Onsager's bound for 10 ions in a round harmonic trap

10 classical point ions move in three dimensions: 4 of kind A (charge q = 1), 3 of kind B (charge q = 2) and 3 of kind C (charge q = 4). A pair at distance r has the energy qq′/r, and the trap gives each particle qρ²/2, where ρ is its distance from the centre. Enclose the lowest energy E₀.

Bounds are rounded outwards (lower ones down, upper ones up). Gaps come from the printed bounds, and shares of the gap are rounded so that they add up.

Onsager's idea is to smear each charge over a ball of radius a. By Newton's theorem that can only lower the repulsions, and it adds the self-energy 3q²/(5a). The result is a charged fluid, whose energy is convex in its density, so it can't lie below the fluid's equilibrium.

The fluid. A layer that encloses the charge y balances at ρ³ = y, and adds (3/2)(y²)^(1/3) per unit charge, whose integral is 0.9(y⁵)^(1/3). Here y runs from 0 to 22, so ρ runs from 0 to 2.802 and the energy is 155.458.

Smearing also raises a particle's trap energy by (3/10)qa². The two costs are least at a³ = q, when the ball has the fluid's density, and then total 0.9q²/a. The table uses the unrounded a.
kind | a | cost each | cost in all
A | 1 | 0.9 | 3.600
B | 1.2599 | 2.85732 | 8.572
C | 1.5874 | 9.07143 | 27.214
Subtracting 39.386 gives E₀ ≥ 116.07.

The best of 300 numerical descents gives 116.07 ≤ E₀ ≤ 117.12. Its particles lie at these ρ:
kind | fluid | crystal | 2a | median distance to the nearest particle of any kind
A | 0.00–2.80 | 4 at 2.22 | 2.00 | 1.98
B | 0.00–2.80 | 3 at 1.98–2.04 | 2.52 | 1.98
C | 0.00–2.80 | 3 at 1.69 | 3.17 | 2.24

Overlapping balls account for 7.2% of the gap (uncertified, from unrounded values): 4 AB pairs within 2.26, the closest at 1.98 (0.2%); 8 AC pairs within 2.59, the closest at 2.22 (1.5%); 2 BB pairs within 2.52, the closest at 2.15 (0.5%); 6 BC pairs within 2.85, the closest at 2.38 (2.1%) and 2 CC pairs within 3.17, the closest at 2.62 (2.9%). The rest is the smeared crystal's energy above the fluid's. Relative to the correlation energy, 38.34, by which the crystal undercuts the 155.458 of the fluid, the gap is 2.7%. Other shapes, each at its best size, do no better:
smearing | lower bound | gap
hollow spheres | 114.10 | 7.9%
Gaussian clouds | 114.73 | 6.2%
balls of one radius, 1.428 | 115.10 | 5.3%

By the virial theorem the trap holds a third of E₀, so in any ground state its energy is between 38.69 and 39.04.